Anharmonic zero-point energy of singlet FSnBr

In dimensionless normal coordinates q ∈ ℝ³, without rotational and Coriolis terms, model singlet FSnBr by H = Σωᵢ(pᵢ² + qᵢ²)/2 + V₃ + V₄ + 0.008Σqᵢ⁶, with pᵢ = −i∂ᵢ. In cm⁻¹, ω₁ = 573 (Sn–F stretch), ω₂ = 238 (Sn–Br stretch) and ω₃ = 131 (bend), and

V₃ = −30q₁³ + 3.6q₁²q₂ − 15q₁q₂q₃ + 22q₁q₃² − 8.1q₂³ − 3.4q₂²q₃ − 2.8q₃³,
V₄ = 2.1q₁⁴ − 0.37q₁²q₂² − 4.8q₁²q₃² + 0.43q₂⁴ + 0.57q₂²q₃² − 1.3q₂q₃³ + 1.1q₃⁴.

These are the leading terms, rounded, of a fit to B3LYP/def2-TZVPP gradients, and the sextic wall is added by hand. Bound the lowest eigenvalue E. All claims are about this model, not about experiment.

Bounds, including any figure marked "at least", are rounded outwards (lower ones down, upper ones up), and the threshold for t is rounded up. Widths and percentages come from the printed numbers.

The wall is needed. Without it, the potential along q = t(1, 0, 1) is 352t² − 10.8t³ − 1.6t⁴, negative beyond t = 11.9, so a wave packet moved out there has arbitrarily low energy.

The harmonic ground state has energy 471, plus ¾(2.1 + 0.43 + 1.1) + ¼(−0.37 − 4.8 + 0.57) = 1.5725 from V₄ and 0.045 from the wall. So E ≤ 472.6175. At second order, V₃'s mean slopes lower this by 34²/1146 + 10.35²/476 + 5.9²/262 = 1.367, and its three-quantum states by 0.658 (0.393 from q₁³). The result, 470.593, is no bound.

For polynomials Wᵢ(q), ‖(∂ᵢ + Wᵢ)ψ‖² ≥ 0 says that pᵢ² ≥ ∂ᵢWᵢ − Wᵢ². So E ≥ L if the potential plus Σωᵢ(∂ᵢWᵢ − Wᵢ²)/2 − L is a sum of squares. A semidefinite program finds W and a Gram matrix of size 20, which are then made exact and checked. The slack is the distance from L to the best upper bound, 470.607, relative to the 2.01 by which the harmonic state lies above that.

terms in Wᵢ | coefficients | L | slack | time
linear | 12 | 321.8 | 7400% | 100 ms
linear, and qᵢ², qᵢ³ | 18 | 446.4 | 1200% | 90 ms
any quadratic (without qᵢ³) | 30 | 421.4 | 2450% | 100 ms
cubic in qᵢ and one other mode | 48 | 464.1 | 324% | 100 ms
any cubic | 60 | 470.49 | 5.8% | 200 ms

Ritz's method gives E ≤ 471.250 with up to 2 quanta (10 states), 470.609 with up to 4 quanta (35 states) and 470.607 with up to 6 quanta (84 states). Up to 14 quanta change none of these digits.

The last certificate's largest terms are

W₁ ≈ 0.999q₁ − 0.052q₁² − 0.047 + 0.026q₃² − 0.017q₂q₃
W₂ ≈ q₂ − 0.034q₂² − 0.029 − 0.015q₁q₃ − 0.011q₂q₃
W₃ ≈ 1.007q₃ + 0.051q₁q₃ − 0.034 − 0.021q₃² − 0.014q₁²q₃

To first order, −30q₁³ calls for 3·(−30)/1719 = −0.052 as the coefficient of q₁² in W₁; the optimum has −0.052. The dual program is a relaxation: it minimizes the energy over moments of q that obey just these inequalities. The next table gives the fall in L when one Wᵢ alone is kept linear, and uncertified moments for linear W / cubic W / the best Ritz state.

mode | loss | ⟨q⟩ | ⟨q²⟩ | ⟨q⁴⟩
1 (573) | 83 | 0.033 / 0.060 / 0.059 | 0.790 / 0.508 / 0.508 | 75.15 / 0.67 / 0.78
2 (238) | 13 | 0.032 / 0.044 / 0.044 | 0.724 / 0.503 / 0.503 | 25.72 / 0.75 / 0.76
3 (131) | 1.6 | 0.043 / 0.044 / 0.044 | 0.846 / 0.497 / 0.497 | 60.09 / 0.73 / 0.74

Of the first row's slack, the second row (one-mode terms) removes 84%, and the fourth (those and pairs of modes) 96%. For this model of singlet FSnBr, 470.49 ≤ E ≤ 470.607, a width of 0.025% of E. The harmonic value 471 is too high by at least 0.39, and the second-order one is not excluded. With the wall raised from 0.008, the same methods give [470.59, 470.70] (width 0.11) at 0.024 and [470.80, 471.02] (width 0.22) at 0.08.

Gaps and ratios use the printed bounds unless stated. Intermediate decimals and uncertified values are each rounded from full precision, but the second-order result uses the printed terms. The final lower bound is the row 'any cubic', and needs its whole certificate, not just the terms printed.